A four-state model of the electric field gradient at N in triplet HON, bounded by hand

HON lies in the yz plane, with z pointing from O to N and H on the +y side. It has O–H = 0.98 Å, O–N = 1.31 Å and ∠HON = 109°. Take the Coulomb Hamiltonian Ĥ of 10 electrons (6 more are frozen) in 8 orbitals: 4a′² 5a′² 1a″² 6a′² 7a′¹ 2a″¹ of Hartree–Fock (ROHF) in cc-pVDZ, and the 2 virtual combinations closest to the STO-3G space. A is the electric field gradient at N, Σq(3x² − r²)/r⁵ over all other charges q, about that nucleus (in a.u.).

Keep only the ROHF determinant Φ and the normalized parts 1a″ 6a′ → 2a″ 9a′ of ĤΦ, 1a″ → 2a″ of AΦ and 6a′² → 9a′² of ĤΦ. In that order, rounding defines a finite model. With rows separated by semicolons, the energy above Φ's, in 0.01 Eh, is
H = [0, 9, 0, 10; 9, 123, −24, 9; 0, −24, 43, 0; 10, 9, 0, 156],
and A = −0.299 + 0.1B, with
B = [0, 0, 6, 0; 0, −17, −9, 0; 6, −9, −21, 0; 0, 0, 0, 9].
Enclose ⟨B⟩ in the lowest eigenvector ψ of H, whose eigenvalue is E₀. Bounds are rounded outwards.

The bounds on s² and 2sΔ, and the second proof's energy U, are rounded up before they are used. Widths and the percentage come from the printed numbers.

Without its first row and column, H has Gershgorin discs that start at 123 − 24 − 9 = 90, 43 − 24 = 19 and 156 − 9 = 147. By interlacing, its second eigenvalue is at least β = 19. The discs of B give −36 ≤ B ≤ 9. A trial vector with mean energy U and variance σ² is within an angle of ψ whose sine s obeys s² ≤ σ²/(σ² + (β − U)²). If B has mean b and variance Δ² in it, splitting ψ along and across it gives b − 2sΔ − s²(b + 36) ≤ ⟨B⟩ ≤ b + 2sΔ + s²(9 − b).

Φ itself has U = b = 0, σ² = 9² + 10² = 181 and Δ² = 6² = 36. So s² ≤ 181/(181 + 19²) ≈ 0.334, 2sΔ ≤ 6.94, and ⟨B⟩ lies in [−19, 10].

First-order perturbation theory gives (1, −9/123, 0/43, −10/156), and 20 times that rounds to v = (20, −1, 0, −1). Then v·v = 402, Hv = (−19, 48, 24, 35) and Bv = (0, 17, 129, −9), so U = −463/402 ≈ −1.15174, σ² = 4466/402 − U² ≈ 9.7829, b = −8/402 ≈ −0.020 and Δ² = 17011/402 − b² ≈ 42.32. So s² ≤ 9.7829/(9.7829 + 20.152²) ≈ 0.0236, 2sΔ ≤ 2.00, and ⟨B⟩ lies in [−2.9, 2.2].

Correcting each entry but the first by its residual over H_ii − U gives (20, −1 − 46.8/124.2, −24/44.2, −1 − 33.8/157.2), and 5 times that rounds to v = (100, −7, −3, −6). Then v·v = 10094, Hv = (−123, 57, 39, 1) and Bv = (−18, 146, 726, −54), so U = −12822/10094 ≈ −1.270260, σ² = 19900/10094 − U² ≈ 0.35791, b = −4676/10094 ≈ −0.463 and Δ² = 551632/10094 − b² ≈ 54.43. So s² ≤ 0.35791/(0.35791 + 20.27²) ≈ 0.000871, 2sΔ ≤ 0.436, and ⟨B⟩ lies in [−0.94, −0.01].

A second proof needs no gap. If H + λB − L is positive, its mean in ψ gives λ⟨B⟩ ≥ L − E₀ ≥ L − U, with U = −1.2702 from the last v. Each L is just under the lowest eigenvalue of H + λB, found numerically, at the best of 12 round λ of each sign. For λ = 0.05 and L = −1.3136 that matrix is [1.3136, 9, 0.3, 10; 9, 123.4636, −24.45, 9; 0.3, −24.45, 43.2636, 0; 10, 9, 0, 157.7636]. Eliminating from the last row up, exactly but shown rounded, leaves [0.67974, 8.42953, 0.3; 8.42953, 122.95017, −24.45; 0.3, −24.45, 43.2636], then [0.67766, 8.59907; 8.59907, 109.1325], and finally 0.67766 − 8.59907²/109.1325 ≈ 0.0001. All pivots are positive, so ⟨B⟩ ≥ (−1.3136 + 1.2702)/0.05 = −0.868.

For λ = −0.05 and L = −1.2486 that matrix is [1.2486, 9, −0.3, 10; 9, 125.0986, −23.55, 9; −0.3, −23.55, 45.2986, 0; 10, 9, 0, 156.7986]. Eliminating from the last row up, exactly but shown rounded, leaves [0.61084, 8.42602, −0.3; 8.42602, 124.58201, −23.55; −0.3, −23.55, 45.2986], then [0.60885, 8.27005; 8.27005, 112.33875], and finally 0.60885 − 8.27005²/112.33875 ≈ 4×10⁻⁵. All pivots are positive, so ⟨B⟩ ≤ (−1.2486 + 1.2702)/(−0.05) = −0.432.

The second proof's interval is 2.1 times narrower than the first proof's best. Together they put ⟨B⟩ in [−0.868, −0.432], and this model's ⟨A⟩ in [−0.3858, −0.3422] a.u. Diagonalization (uncertified) gives E₀ = −1.2771, a second eigenvalue of 36.4 against β = 19, and ⟨B⟩ = −0.647, of whose size the width is 67%. With all ³A″ states of these orbitals, ⟨A⟩ would be −0.39; the bounds cover neither the truncation nor the rounding.